Magnetization steps of spins 1 on a polyhedron of 4 triangles and 6 pentagons

All 13 sites have spin s = 1. H = Σ J Sᵢ·Sⱼ over 21 bonds:
J = 1 on the path 1–2–…–13, 1–5, 1–6, 2–13, 3–10, 4–8, 7–13, 9–11, 9–12, 10–12
Bound the lowest energy E(S) of each total spin. With M the total Sᶻ, which M are provably the ground state's in H − hM?

Bounds on E(S) are rounded outwards (lower ones down, upper ones up), and the largest ε is rounded up. Gaps come from the printed bounds.

The polarized state has E(13) = 21×1 = 21. A magnon Σ uᵢS⁻ᵢ lowers this by ε if εuᵢ = Σⱼ J sⱼ(uᵢ − uⱼ). Here Σⱼ J sⱼ is 3 on {1…8,11,13} and 4 on {9,10,12}, which leads to ε(ε⁴ − 12ε³ + 47ε² − 66ε + 26)(ε⁴ − 15ε³ + 80ε² − 177ε + 134)² = 0. The largest ε is the top root of ε⁴ − 15ε³ + 80ε² − 177ε + 134, just under 5.5085 (2-fold). With each spin split into 2s spins 1/2, magnons are bosons whose hard cores and SᶻSᶻ repulsion (J > 0) only raise the energy, so E(13 − k) ≥ 21 − 5.5085k, and ε is the saturation field.

For S = 2, split H − 0.5M into solvable pieces, whose minima add up to a lower bound. S(A) sums the spins on the sites A, and a ⊗ b → c gives the sizes of two spins and of their sum. M′ is a piece's own M:
  0.5 S₁·S₂ − 0.5M′ is least at 1 ⊗ 1 → 0: 0.5×(−2) − 0.5×0 = −1; likewise S₄·S₅ and S₆·S₇
  0.5 S₃·S₁₀ − 0.5M′ is least at 1 ⊗ 1 → 0: 0.5×(−2) − 0.5×0 = −1; likewise S₈·S₉ and S₁₂·S₁₃
  0.5 S₂·S(1,3,13) is least at 1 ⊗ 3 → 2: 0.5×(−4) = −2; likewise S₄·S(3,5,8) and S₇·S(6,8,13)
  0.5 S₃·S(2,4,10) is least at 1 ⊗ 3 → 2: 0.5×(−4) = −2; likewise S₈·S(4,7,9) and S₁₃·S(2,7,12)
  0.5 S(1,5,6)² is least at spin 0: 0.5×0 = 0
  0.5 S(9,10,11,12)² is least at spin 0: 0.5×0 = 0
Bonds in several pieces get their full J: 2×0.5 = 1 on 1–2, 2–3, 3–10 (and bonds equivalent by symmetry). The pieces' fields total 0.5 on 1…10, 12, 13; 0 on 11. The field missing on single spins costs at most 0.5×1 = 0.5. Subtract the squares' s(s+1) terms, 7. The sum is −3×1 − 3×1 − 3×2 − 3×2 − 0.5 − 7 = −25.5, so at M = S, E(S) ≥ −25.5 + 0.5S.

A moment bound minimizes ⟨H⟩ requiring only ⟨O†O⟩ ≥ 0 for spin polynomials O of a given degree, and that S² acts as S(S+1) in the moments used. From degree 2 it also uses two facts about a sector's lowest state: ⟨[H, Sᵢ·Sⱼ×Sₖ]⟩ = 0, and ⟨[O, [H, O]]⟩ ≥ 0 for O = Σ c Sᵢ·Sⱼ. At S = 2 the sizes are 20 (<0.1 s) and 602 (0.9 s) moments. Certified bounds on E(S), with the pieces retuned for each S:
S | multiplets | magnons ≥ | pieces ≥ | degree 1 ≥ | degree 2 ≥ | trial ≤
12 | 12 | 15.491 | 15.000 | 4.783 | 15.100 | 15.492
11 | 78 | 9.983 | 9.000 | −0.057 | 9.712 | 10.366
10 | 351 | 4.474 | 3.000 | −4.484 | 4.789 | 5.703
9 | 1209 | −1.034 | −3.000 | −8.498 | 0.315 | 1.372
8 | 3354 | −6.543 | −8.000 | −12.102 | −3.713 | −2.539
7 | 7722 | −12.051 | −12.500 | −15.298 | −7.294 | −6.068
6 | 15,015 | −17.560 | −16.000 | −18.088 | −10.423 | −9.109
5 | 24,882 | −23.068 | −19.000 | −20.473 | −13.093 | −11.776
4 | 35,178 | −28.577 | −21.750 | −22.456 | −15.297 | −14.109
3 | 42,042 | −34.085 | −23.500 | −24.040 | −17.021 | −15.944
2 | 41,262 | −39.594 | −24.500 | −25.226 | −18.278 | −17.316
1 | 30,537 | −45.102 | −25.000 | −26.012 | −19.075 | −18.207
0 | 11,298 | −50.611 | −25.000 | −26.237 | −19.397 | −18.462

Relative to the spectrum's width, about 21 + 18.462 = 39.462, the worst gaps to the trial energies are 81% for magnons (at S = 0), 19% for pieces (at S = 4), 27% for degree 1 (at S = 12) and 3.3% for degree 2 (at S = 5).

M = S is lowest wherever its trial energy − hS is below the lower bound − hS′ of every other spin S′. That proves no step below saturation.